7 repelling beads joined by 9 springs

Classical beads a to g move in three dimensions. Each of the springs ab, ae, bc, bd, be, cd, de, df, fg has the energy r²/2, and each of the 21 pairs of beads adds 1/r³, r being their distance. Springs can cross. Enclose the lowest energy E₀.

Bounds are rounded outwards (lower ones down, upper ones up), the best c down, and energies in other dimensions up. Gaps come from the printed bounds.

For any w > 0, 1/r³ ≥ m(w) − wr²/2 with m = (5/2)(w/3)^(3/5), and equality at w = 3/r⁵. Giving each pair a weight w leaves Σ m(w) plus a quadratic form in the positions, with the matrix Ω = L − L(w), where L is the springs' graph Laplacian and L(w) that of the weights. So Ω ⪰ 0 proves E₀ ≥ Σ m(w).

Equal weights. The degrees are 2, 4, 2, 4, 3, 2, 1, and det(λ − L) = λ(λ⁶ − 18λ⁵ + 126λ⁴ − 432λ³ + 747λ² − 590λ + 147). Its lowest nonzero root, 0.4376, must cover the eigenvalue 7w of L(w), so w = 0.06251 (rounded down) and E₀ ≥ 5.14.

Paths. There are 9, 7, 4, 1 pairs at graph distances D = 1, 2, 3, 4. Try w = c/D⁵. By Cauchy–Schwarz a pair's r² is at most D times the sum of r² along a shortest path, so it loads each spring there by c/D⁴, shared equally among such paths. The eight heaviest loads, divided by c, are
df: 1 + 4/16 + 4/81 + 1/256 = 1.3033
de: 1 + 2/16 + (3/2)/81 + (1/2)/256 = 1.1455
bd: 1 + (3/2)/16 + (3/2)/81 + (1/2)/256 = 1.1142
cd: 1 + (3/2)/16 + 1/81 = 1.1061
fg: 1 + 1/16 + 3/81 + 1/256 = 1.1034
ab: 1 + (3/2)/16 + (1/2)/81 + (1/2)/256 = 1.1019
bc: 1 + (3/2)/16 = 1.0938
ae: 1 + (1/2)/16 + (1/2)/81 + (1/2)/256 = 1.0394
Loads up to 1 keep Ω ⪰ 0, so c ≈ 0.7673. The unrounded c gives m ≈ 1.1032, 0.1379, 0.0409, 0.0172 and E₀ ≥ 11.07. Testing Ω directly allows c = 0.8412, for 11.70.

Free weights. E is convex in the Gram matrix of the beads, so its minimum in 6 dimensions is easy to find, and its unrounded distances give the best w, here rounded down.
pairs | D | r | w | m
ab | 1 | 1.278 | 0.88 | 1.19772
ae | 1 | 1.263 | 0.934 | 1.24130
bc | 1 | 1.261 | 0.942 | 1.24766
bd | 1 | 1.279 | 0.876 | 1.19445
be | 1 | 1.232 | 1.05 | 1.33162
cd | 1 | 1.292 | 0.832 | 1.15809
de | 1 | 1.310 | 0.777 | 1.11153
df | 1 | 1.335 | 0.706 | 1.04942
fg | 1 | 1.271 | 0.903 | 1.21641
ac | 2 | 2.537 | 0.0285 | 0.15296
ad | 2 | 2.250 | 0.052 | 0.21942
bf | 2 | 2.614 | 0.0245 | 0.13969
ce | 2 | 2.201 | 0.058 | 0.23427
cf | 2 | 2.283 | 0.0483 | 0.20991
dg | 2 | 2.607 | 0.0249 | 0.14105
ef | 2 | 2.334 | 0.0432 | 0.19632
af | 3 | 3.488 | 0.00581 | 0.05891
bg | 3 | 3.886 | 0.00338 | 0.04256
cg | 3 | 3.446 | 0.00617 | 0.06107
eg | 3 | 3.512 | 0.00561 | 0.05768
ag | 4 | 4.718 | 0.00128 | 0.02377
Ω has the diagonal 0.098, 0.224, 0.085, 0.732, 0.132, 0.269, 0.056, and exact elimination finds only the positive pivots 0.1, 0.08, 0.07, 0.08, 0.006, 0.004. So E₀ ≥ 12.285. Weights of 14 digits (<0.01 s) give 12.296174, and with the best of 150 descents in 3D,
12.296174 ≤ E₀ ≤ 12.296175.

Relative to the upper bound, the gap is 58% with equal weights, 10% with paths, 4.8% with the best c and under 0.0001% with free weights. The relaxed optimum spans 2 dimensions (numerically), with Σx² = 15.4, 3.02 along its principal axes. In a ground state the form ½ Σ Ω_ij x_i·x_j of the 14-digit weights can't exceed their gap, 1×10⁻⁶. Past its lowest 3, the eigenvalues of that Ω exceed 0.059, so the squared distances from a plane sum to at most 4×10⁻⁵. In 1D the best found is 16.809.